Searching for the best lower bound from a fixed number of operators: one Cl–O σ bond and two lone pairs of the molecule CH₃ClO₂ (SMILES OCOCl) with its O3–Cl bond stretched to 2.00 Å

The molecule CH₃ClO₂ (SMILES OCOCl, with its heavy atoms numbered from the left), with its O3–Cl bond stretched from 1.71 to 2.00 Å. We keep 6 electrons in 4 atom-centred combinations of RHF/6-31G* orbitals, and freeze the other 36. They are 1 = sp(O3), 2 = p(O3), 3 = p(O3→Cl), 4 = p(Cl→O3).

Let a_p and b_p remove an up and a down electron from orbital p, and E_pq = a_p†a_q + b_p†b_q. Then H = Σ h_pq E_pq + ½ Σ (pq|rs) (E_pq E_rs − δ_qr E_ps) is defined by these rounded integrals, with h_pq = h_qp and (pq|rs) = (qp|rs) = (rs|pq). Any others are set to zero. That can drop small repulsion integrals, apart from their mean field, which we add to h. With that and the rounding, this H is only a model of the active space. Energies are in millihartree.
h11 = −4164, h22 = −3676, h33 = −3804, h44 = −2079, h13 = −172, h14 = −103, h23 = −1, h24 = −1, h34 = −135
(11|11) = 899, (11|22) = 731, (11|33) = 744, (11|44) = 294, (22|22) = 775, (22|33) = 717, (22|44) = 296, (33|33) = 837, (33|44) = 340, (44|44) = 564
(12|12) = 112, (13|13) = 109, (14|14) = 3, (23|23) = 43, (24|24) = 2, (34|34) = 10
(11|13) = −9, (11|14) = 12, (11|34) = −18, (22|13) = 11, (22|14) = 9, (22|34) = −12, (33|13) = 47, (33|14) = 9, (33|34) = −9, (44|13) = 42, (44|14) = −11, (44|34) = 15
(12|23) = 16, (12|24) = 2, (13|14) = −8, (13|34) = 10

E₀ is the lowest energy of this finite-basis H for 6 electrons with total spin 0. ⟨H⟩ is linear in the moments γ_pq = ⟨E_pq⟩ and Γ(pq|rs) = ⟨E_pq E_rs⟩ − δ_qr γ_ps, the spin-free one- and two-electron reduced density matrices (RDMs). As H is real, we can take the state to be real, with γ_pq = γ_qp and Γ(pq|rs) = Γ(rs|pq) = Γ(qp|sr). Minimizing ⟨H⟩ over all values of the moments that meet a chosen set of necessary conditions is a semidefinite program, and gives a lower bound (the variational 2-RDM method, or bootstrap).

Our operators are the excitations E_pq, the triplet excitations M_pq = √6 b_p†a_q, the singlet pairs S_pq = b_q a_p + b_p a_q, the triplet pairs T_pq = √6 a_q a_p, the hole pairs S† and T†, and c_p = √2 a_p and c†. The square roots only clear fractions. Averaging a state over all directions of its spin leaves γ and Γ unchanged, so we always do so, for trial states too. Then γ and Γ determine the averages of our operators' products. Normal ordering gives
⟨E_pq†E_rs⟩ = δ_pr γ_qs + Γ(qp|rs)
⟨M_pq†M_rs⟩ = 3δ_pr γ_qs − Γ(qp|rs) − 2Γ(qs|rp)
⟨S_pq†S_rs⟩ = Γ(pr|qs) + Γ(ps|qr)
⟨T_pq†T_rs⟩ = Γ(pr|qs) − Γ(ps|qr)
For holes, add 2δ_pq w_rs + 2δ_rs w_pq − δ_ps w_rq − δ_rq w_ps to each Γ(pq|rs), where w = δ − γ.

The N-representability conditions that we impose are:
- Sum rules, two for the number of electrons and one for the total spin: R = Σ γ_pp − 6, R_pq = Σ_r Γ(pq|rr) − 5γ_pq and V_pq = Σ_r Γ(pr|rq) + γ_pq are zero.
- Box bounds: 0 ≤ γ_pp ≤ 2, 0 ≤ Γ(pp|qq) ≤ 4, and any other γ is within ±1 and Γ within ±2.
- ⟨A†A⟩ ≥ 0 for each single operator A above.
- The square O†O has ⟨O†O⟩ ≥ 0 for every real combination O of the operators in a chosen basis, so that their moment matrix ⟨A†B⟩ is positive semidefinite. It has a block for each type of operator, and the constant 1 counts as type E. Complete blocks give the P (S, T), Q (S†, T†) and G (E, M) conditions. With only two holes, Q alone would already be exact.

This H is small enough to diagonalize, so we do that first. To make a trial state, we take the main kets of the exact lowest state, and optimize and round their amplitudes. This trial state, which we don't normalize, gives an upper bound. In its kets, pq creates the singlet pair a_p†b_q† + a_q†b_p†, and pp creates a_p†b_p†.
ψ = 50|11 22 34⟩ + 32|11 22 33⟩ + 29|11 22 44⟩ − 3|14 22 33⟩ − 3|22 33 44⟩ − 2|11 33 44⟩ − 2|13 22 44⟩
Its energy is U ≈ −13128.914, and its correlation energy, counted from the determinant of its most occupied natural orbitals, is 47. The orbitals hold 1.99, 2.00, 1.03 and 0.98 electrons. By the gap we mean U minus the lower bound, and by a gain or loss a rise or fall of the lower bound. We also solve with complete blocks beforehand, and use that bound and E₀ to judge our progress and decide when to stop.

We start with the operators that come nearest to annihilating ψ, those whose ⟨A†A⟩ in ψ is under 0.2 times its average over all states with this number and spin:
Block E: E12, E13, E14, E21, E23, E24
Block M: M11, M12, M13, M14, M21, M22, M23, M24
Block S†: all but S33†, S34† and S44†
Block T: T34
Block c†: c1†, c2†
The bound is then −14134.

We may add 12 operators, and want the smallest gap. We first choose them greedily. At each step we look for single operators or small groups that would rule out the current minimizer, and shortlist them, mainly by cheap estimates that use ψ. We try each candidate by solving again, and keep the one that raises the bound most per operator. Those that we show or work through are picked afterwards: the winner, and a sample that favours large gains and violations. Choices are made before rounding, and ties or very near ties are broken arbitrarily. Gains, losses and computed bounds follow from the rounded gaps, so a very small gain or loss shows as zero. Moments, matrix entries, weights and other diagnostics are each rounded from unrounded values, so they can disagree in the last digits, or show as zero when small. Numbers are computed in floating point unless they are called proved. Proved bounds are rounded outwards, and the windows between them come from the printed numbers, as do percentages. By the minimizer we mean the optimal moments, taken near their analytic centre if they aren't unique.

The dual solution is a certificate: it writes ⟨H⟩ as the bound plus nonnegative terms, such as weighted squares. A term's slack is its value in ψ, so the slacks add up to the gap and show where the bound, or ψ, falls short. In a tight certificate, an operator's square can therefore have a large weight only if the operator nearly annihilates ψ. A certificate's split into squares isn't unique, so squares that we quote in different places can come from different splits.

Step 1. The gap is 1005. We try 31 candidates, and show 8.
Slack in each block or other part of the certificate, leaving out any that rounds to zero: box bounds 892, single operators 109, M 2, S† 2.
Terms with most slack, taking at most one from each block: 109(2 + Γ(13|13)) has 215; 81(2 − Γ(13|22)) has 157.
(a) The minimizer has Γ(13|14) = 2 (0.04 in ψ; coefficient −16 in ⟨H⟩, counting every term with this moment), Γ(11|33) = 3.98 (2.05 in ψ), γ11 = 1.99, γ44 = 1.00, Γ(11|44) = 1.99, Γ(13|31) = −1.99 and Γ(14|41) = −0.99. For O = M14 + M31,
⟨O†O⟩ = [3γ44 − 2Γ(11|44) − Γ(14|41)] + [3γ11 − 2Γ(11|33) − Γ(13|31)] − 6Γ(13|14) = 0.01 + 0.00 − 12.00 = −11.99, against 2.7 in ψ.
Adding M31 would constrain Γ(13|13), Γ(13|22) and Γ(13|14), whose box-bound terms have slack 215 + 157 + 31 = 403. It gains 362.
(b) The minimizer has Γ(13|13) = −2 (−0.03 in ψ; coefficient 109 in ⟨H⟩) and γ33 = 2.00. For O = E13 + E31,
⟨O†O⟩ = [γ33 + Γ(13|31)] + [γ11 + Γ(13|31)] + 2Γ(13|13) = 0.01 + 0.00 − 4.00 = −3.99, against 0.93 in ψ.
Adding E31 would constrain Γ(13|13) and Γ(13|14), whose box-bound terms have slack 215 + 31 = 246. It gains 249.
(c) The minimizer has Γ(13|34) = −2 (−0.03 in ψ; coefficient 20 in ⟨H⟩) and Γ(34|43) = −1.00 (0.72 in ψ; coefficient 10 in ⟨H⟩). For O = E13 + 0.8 E43,
⟨O†O⟩ = [γ33 + Γ(13|31)] + 0.64[γ33 + Γ(34|43)] + 1.6Γ(13|34) = 0.01 + 0.64 − 3.20 = −2.55, against 1.1 in ψ.
Adding E43 would constrain Γ(13|34), whose box-bound term has slack 118. It gains 117.
Gains from other candidates: E22 and E34 → 273; E32 → 220; M32 → 232; M41 → 101; S33 and S34 → 48.
We keep M31, which moves an electron from sp(O3) to p(O3→Cl) and flips its spin. The new certificate has M31 in the square of M11 + 0.68 M31 − 0.57 M13 + 0.08 M14 + …, with weight 47, and its cross terms with M31 supply all of the coefficient 109 of Γ(13|13) in ⟨H⟩.

Step 2. The gap is 643. We try 29 candidates, and show 11.
(a) The minimizer has Γ(23|23) = −2 (−0.02 in ψ; coefficient 43 in ⟨H⟩), γ22 = 1.32, γ33 = 1.76 and Γ(23|32) = −1.08. For O = E32 + 0.9 E23,
⟨O†O⟩ = [γ22 + Γ(23|32)] + 0.81[γ33 + Γ(23|32)] + 1.8Γ(23|23) = 0.24 + 0.55 − 3.60 = −2.81, against 0.94 in ψ.
Adding E32 would constrain Γ(23|23), whose box-bound term has slack 85. It gains 117.
(b) The minimizer has Γ(23|23) = −2 (−0.02 in ψ; coefficient 43 in ⟨H⟩) and γ33 = 1.76 (1.03 in ψ). For A = S22† and B = S33†,
⟨A†A⟩ = 4 − 4γ22 + 2Γ(22|22) = 0.00
⟨A†B⟩ = 2Γ(23|23) = −4, ⟨B†B⟩ = 4 − 4γ33 + 2Γ(33|33) = 0
So O = A + B has ⟨O†O⟩ = −8.0, against 0.42 in ψ.
Adding S33† would constrain Γ(23|23) and Γ(13|43), whose box-bound terms have slack 85 + 41 = 126. It gains 164.
(c) The minimizer has Γ(24|33) = 1.53 (0.00 in ψ; coefficient 0 in ⟨H⟩), Γ(23|34) = −1.47 (0.00 in ψ; coefficient 0 in ⟨H⟩), Γ(22|33) = 2.15, Γ(33|44) = 1.76 and Γ(34|43) = −0.52. For O = T34 + 0.9 T23,
⟨O†O⟩ = [Γ(33|44) − Γ(34|43)] + 0.81[Γ(22|33) − Γ(23|32)] + 1.8[Γ(23|34) − Γ(24|33)] = 2.28 + 2.62 − 5.40 = −0.50, against 2.5 in ψ.
Adding T23 gains 0.
Gains from other candidates: E34 → 55; E44 → 44; M32 → 106; M33 and M43 → 300; M34 → 110; M42 → 67; M43 → 39; S33 and S34 → 49.
We keep S33†, which puts a singlet pair into p(O3→Cl). The new certificate has S33† in the square of S11† + 0.92 S33† + 0.13 S22† + 0.06 S14† + …, with weight 88, and its cross terms with S33† supply all of the coefficient 43 of Γ(23|23) in ⟨H⟩.

Step 3. The gap is 479. We try 28 candidates, and show 13.
Terms with most slack: 60(2 + Γ(13|34)) has 118; 48(2 − Γ(33|34)) has 74.
(a) The minimizer has Γ(24|24) = −2 (−0.02 in ψ; coefficient 2 in ⟨H⟩), Γ(22|22) = 0.74 (2.00 in ψ), γ22 = 1.37, γ44 = 1.01 and Γ(44|44) = 0.02. For O = S22† + S44†,
⟨O†O⟩ = [4 − 4γ22 + 2Γ(22|22)] + [4 − 4γ44 + 2Γ(44|44)] + 4Γ(24|24) = 0.00 + 0.00 − 8.00 = −8.00, against 0.52 in ψ.
Adding S44† would constrain γ14, Γ(34|34), Γ(14|14), Γ(24|24) and γ24, whose box-bound terms have slack 26 + 23 + 6 + 4 + 1 = 60. It gains 31.
(b) The minimizer has Γ(14|14) = −2 (−0.03 in ψ; coefficient 3 in ⟨H⟩), γ11 = 1.94, Γ(11|44) = 1.95 and Γ(14|41) = −0.90. For O = M14 − 0.8 M41,
⟨O†O⟩ = [3γ44 − 2Γ(11|44) − Γ(14|41)] + 0.64[3γ11 − 2Γ(11|44) − Γ(14|41)] + 4.8Γ(14|14) = 0.03 + 1.80 − 9.60 = −7.77, against 1.8 in ψ.
Adding M41 would constrain Γ(14|22), Γ(14|14) and Γ(11|24), whose box-bound terms have slack 48 + 6 + 1 = 55. It gains 130.
(c) The minimizer has γ33 = 1.68 (1.03 in ψ) and Γ(13|44) = −0.39 (0.01 in ψ; coefficient 84 in ⟨H⟩). For A = T14† and B = T34†,
⟨A†A⟩ = 6 − 3γ11 − 3γ44 + Γ(11|44) − Γ(14|41) = 0
⟨A†B⟩ = −3γ13 + Γ(13|44) − Γ(14|43) = −0.99, ⟨B†B⟩ = 6 − 3γ33 − 3γ44 + Γ(33|44) − Γ(34|43) = 0
So O = A + B has ⟨O†O⟩ = −2.0, against 0 in ψ.
Adding T14† and T34† gains 29.
Gains from other candidates: E22 → 87; E22 and E43 → 215; E32 → 28; E33 → 2; E33, E34 and E43 → 233; M33 → 65; M34 → 81; M42 → 65; S33 and S34 → 50; S34† → 106.
We keep M41, which moves an electron from sp(O3) to p(Cl→O3) and flips its spin. The operator M41 + M31 puts an electron into the bonding combination of p(Cl→O3) and p(O3→Cl), φ4 + φ3 (where φ_p is orbital p), which already holds 1.89 electrons. So its square averages to only 0.66 in ψ, against 3.1 for M41 alone. The new certificate has M41 in the square of M31 + M41 + 0.53 M11 − 0.009 M14 + …, with weight 54, and its cross terms with M41 supply all of the coefficient 3 of Γ(14|14) in ⟨H⟩.

Step 4. The gap is 349. We try 22 candidates.
Terms with most slack: 48(2 − Γ(33|34)) has 74; 28(2 + Γ(14|33)) has 55; the square of S44† with weight 86 has 51.
The off-diagonal moments that lower the minimizer's energy most, relative to ψ, are Γ(14|44) = 2 (0.03 in ψ; coefficient −22 in ⟨H⟩), Γ(34|44) = −1 (0.42 in ψ; coefficient 30 in ⟨H⟩), Γ(13|34) = −2 (−0.03 in ψ; coefficient 20 in ⟨H⟩) and Γ(14|33) = −2 (−0.02 in ψ; coefficient 18 in ⟨H⟩).
As a check, we then solve for each operator not yet in block E, with these gains: the constant → 0; E11 → 0; E22 → 0; E31 → 0; E32 → 0; E33 → 109; E34 → 0; E41 → 0; E42 → 4; E43 → 107; E44 → 115.
And for each not yet in block M: M32 → 0; M33 → 119; M34 → 114; M42 → 4; M43 → 120; M44 → 119.
And for each not yet in block S†: S34† → 163; S44† → 144.
The best of these is also the best of our candidates. We keep S34†, which puts a singlet pair into p(O3→Cl) and p(Cl→O3).

If a square averages to −v at the minimizer, forcing it up to zero should raise the bound by about kv²/2, where k is its stiffness. A new operator often gains more than that, since it allows other squares too. One extra solve gives the stiffness of every square: 1/k = gᵀ(∇²Φ)⁻¹g, where g is the gradient of that average with respect to the independent moments, and Φ = −μ Σ log det is the interior-point solver's barrier, summed over the blocks and scalar inequalities, at the central path's point with μ = gap/200. These estimates can be a poor guide, so we leave them out at steps where box bounds account for much of the gap.

Step 5. The gap is 185.8. We try 22 candidates, and show 9.
(a) The minimizer has Γ(24|24) = −2 (−0.02 in ψ; coefficient 2 in ⟨H⟩), γ22 = 2.00, γ44 = 1.01, Γ(22|22) = 2.00 and Γ(44|44) = 0.02. For O = S22† + S44†,
⟨O†O⟩ = [4 − 4γ22 + 2Γ(22|22)] + [4 − 4γ44 + 2Γ(44|44)] + 4Γ(24|24) = 0.00 + 0.00 − 8.00 = −8.00, against 0.52 in ψ.
Adding S44† would give the enlarged matrix the lowest eigenvalue −5.9, whose eigenvector's square has stiffness 2.8, which suggests a gain of 49. It gains 185.7.
(b) The minimizer has Γ(34|34) = −2 (0.27 in ψ; coefficient 10 in ⟨H⟩), γ33 = 0.99, Γ(33|44) = 0.99 and Γ(34|43) = 0.99. For O = M34 − M43,
⟨O†O⟩ = [3γ44 − 2Γ(33|44) − Γ(34|43)] + [3γ33 − 2Γ(33|44) − Γ(34|43)] + 6Γ(34|34) = 0.06 + 0.00 − 12.00 = −11.94, against 3.2 in ψ.
Adding M34 and M43 would give eigenvalue −6.0 and stiffness 12, so we expect 216, except that a gain can't exceed the gap. They gain 21.4, and separately they gain 0.1 and 1.4.
(c) The minimizer has Γ(33|34) = 1.14 (0.46 in ψ; coefficient −18 in ⟨H⟩), γ34 = 1.00 and Γ(33|33) = 0.00. For O = E33 − 0.9 E34 − 0.8 E43,
⟨O†O⟩ = [γ33 + Γ(33|33)] + 0.81[γ44 + Γ(34|43)] + 0.64[γ33 + Γ(34|43)] − 1.8[γ34 + Γ(33|34)] − 1.6Γ(33|34) + 1.44Γ(34|34) = 0.99 + 1.62 + 1.27 − 3.85 − 1.82 − 2.88 = −4.67, against 1.1 in ψ.
Adding E33, E34 and E43 would give eigenvalue −1.9 and stiffness 91, so we expect 164. They gain 80.9, and separately they gain 0.5, 0.1 and 0.0.
Gains from other candidates: E22, E34 and E43 → 21.4; E33 and E34 → 53.6; E42 → 4.0; M42 → 4.0; S22, S33 and S44 → 23.6; S33 and S44 → 19.9.
We keep S44†, which puts a singlet pair into p(Cl→O3). The operator S44† + S34† puts an electron into the bonding combination of p(Cl→O3) and p(O3→Cl), φ4 + φ3, which already holds 1.89 electrons. So its square averages to only 0.19 in ψ, against 0.59 for S44† alone. The new certificate has S44† in the square of S44† + 0.66 S34† + 0.15 S14† + 0.017 S33† + …, with weight 147, and its cross terms with S44† supply all of the coefficient 10 of Γ(34|34) in ⟨H⟩.

With 5 operators added, the bound is −13129.046 and the gap is 0.132. We stop here, because the gap is already small enough. From now on we allow only 5 operators, instead of 12.

Later choices can make earlier ones redundant, so we next try swaps. We take out each of the added operators in turn, try up to 20 likely others in its place, and list the best of them. For up to seven rounds we make the best swap, unless it gains very little. After the first round, a table may show only the best swap and a random sample of the others.

Swap 1. The gap is 0.132.
take out | gap without it | put in | gap then
M31 | 0.136 | M33 | 0.018
M41 | 0.136 | M34 | 0.018
S33† | 258.3 | E32 | 175.2
S34† | 205.3 | M34 | 205.1
S44† | 185.8 | M42 | 181.8
Without M31, the minimizer has this moment matrix. For A = M13, B = M14, C = M33 and D = M41,
⟨A†A⟩ = 3γ33 − 2Γ(11|33) − Γ(13|31) = 0.0159
⟨A†B⟩ = 3γ34 − 2Γ(11|34) − Γ(13|41) = −0.00382, ⟨B†B⟩ = 3γ44 − 2Γ(11|44) − Γ(14|41) = 0.0107
⟨A†C⟩ = −3Γ(13|33) = −0.1378, ⟨B†C⟩ = −2Γ(13|34) − Γ(14|33) = 0.0810, ⟨C†C⟩ = 3γ33 − 3Γ(33|33) = 2.17
⟨A†D⟩ = −3Γ(13|14) = −0.1293, ⟨B†D⟩ = −3Γ(14|14) = 0.083, ⟨C†D⟩ = −2Γ(13|34) − Γ(14|33) = 0.08, ⟨D†D⟩ = 3γ11 − 2Γ(11|44) − Γ(14|41) = 3.05
So O = A − 0.7B + 0.09C + 0.06D has ⟨O†O⟩ = −0.0016, against 0.00007 in ψ.
We swap M31 for M33.

Swap 2. The gap is 0.018.
Terms with most slack: the square of S13† − 0.57 S22† − 0.44 S11† − 0.39 S33† + … with weight 137 has 0.011; the square of M13 − 0.61 M11 − 0.4 M22 + 0.23 M14 + … with weight 102 has 0.005.
take out | gap without it | put in | gap then
M33 | 0.136 | M34 | 0.018
M41 | 0.135 | M43 | 0.018
S33† | 676 | M31 | 258.3
S34† | 277.3 | M43 | 187.2
S44† | 278.7 | M43 | 65.1
These swaps would gain very little, if anything, so we stop.

A greedy search favours the blocks that it has already opened. So for each block that lacks more than 4 operators at the start, we also try filling it first, and using the others only once it stops gaining. In both stages we undo any last steps that gain little per operator. These are the operators picked, with the gap after each:
Block E first: E31 → 756; E32 → 548; E43 → 394; E42 → 301; E41 → 280.2.
Block M first: M31 → 643; M33 and M43 → 343; M34 → 185.7; M32 → 89.4.
Block S first: S11, S22, S33 and S44 → 889; S34 → 792.
Block T first: T23 and T24 → 987; T13 and T14 → 858; S33† → 494.
Block T† first: we find no operator or small group in it that is worth adding.
We also try a beam search, with a tighter shortlist. It extends each basis by only its most promising candidates, and keeps the best four such bases of each size, counting those with equal gaps as one. It picks these, with the gap after each: S33† → 648; S34† → 391; S44† → 0.136; T14† and T34† → 0.018.

We can also work downwards, by completing blocks and then repeatedly dropping the new operators that the certificate needs least, until few enough are left:
blocks completed | new operators | gap with them all | left after pruning | gap
all | 49 | 0.018 | M31, M34, S33†, S34†, S44† | 0.018
We also try completing block E, block M, block S or block T†, but even that doesn't beat the greedy choice, so we don't prune them.

The best choice that we kept is M33, M41, S33†, S34† and S44†, with a gap of 0.018 against the greedy 0.132. It has 4 operators in common with the greedy choice.

Completing every block, which gives all of P, Q and G, would leave a gap of 0.018. Adding the T1 and T2 conditions as well, ⟨O†O + OO†⟩ ≥ 0 for every cubic O, would leave 0.018.

For a proof in whole numbers, we take the conditions that we chose, and leave out operators or split blocks wherever that loses little. We then search for whole numbers near their sum-of-squares certificate for 40⟨H⟩, by lattice reduction and simulated annealing, having found nothing good enough for 10⟨H⟩ or 20⟨H⟩. Each Gram matrix Z below is given by its lower triangle. It is positive semidefinite, since in Gaussian elimination every pivot is positive, and so Σ Z_AB ⟨A†B⟩ ≥ 0.

M13: 4351
M11: −1862 1554
M14: −80 −964 1322
M22: −1880 551 375 999
M33: 276 −85 −49 −131 19
M41: 186 −52 −40 −91 13 9
Pivots: 4351, 757, 4.5, 93, 0.03, 0.005

S13†: 15777
S12†: 20 10290
S23†: 0 −1814 8923
S11†: −2507 0 0 6376
S22†: 320 0 20 1120 5974
S44†: 0 0 0 −30 20 5906
S33†: 1820 0 20 1090 430 100 5789
S34†: 1964 0 20 119 0 3920 3440 4657
S14†: 2980 20 0 354 40 1418 200 1306 3258
S24†: 0 2284 3380 0 20 20 0 20 0 2952
Pivots: 15777, 10290, 8603, 5978, 5738, 5906, 5256, 8.0, 12, 299

Single squares, with |O|² = O†O: 1664|T23†|² + 2408|T13†|²
Sum rules: −52102 R + 11164 R11 + 748 R13 − 3280 R14 + 8888 R22 − 40 R23 − 40 R24 + 8943 R33 − 7720 R34 − 1274 V11 − 2612 V13 − 3272 V14 − 2339 V22 − 40 V23 − 40 V24 − 3724 V33 − 6760 V34 − 533 V44
Subtract the averages of all these from 40⟨H⟩. For example, these coefficients of 40⟨H⟩ split as follows:
γ34: −10800 = −480 (M) − 42160 (S†) + 31840 (sum rules)
Γ(11|34): −1440 = 320 (M) + 5960 (S†) − 7720 (sum rules)
Γ(12|21): 4480 = −2204 (M) + 10290 (S†) − 3613 (sum rules) + 7 (remainder)
Γ(13|31): 4360 = −4011 (M) + 15777 (S†) − 2408 (single squares) − 4998 (sum rules)
Γ(22|34): −960 = 6760 (S†) − 7720 (sum rules)
Γ(23|32): 1720 = 524 (M) + 8923 (S†) − 1664 (single squares) − 6063 (sum rules)
The remainder is −524938 − 103γ22 + 7Γ(12|21) + Γ(44|44), which by the box bounds is at least −525158.
So E₀ ≥ −525158/40. The computed bound was −13128.932, so this shorter proof gives up 0.018.

With the trial state, we have proved −13128.950 ≤ E₀ ≤ −13128.913, a window of 0.037, or 0.079% of ψ's correlation energy. Our earlier diagonalization gave E₀ ≈ −13128.932, so the lower bound is off by 0.018 and the upper by 0.019.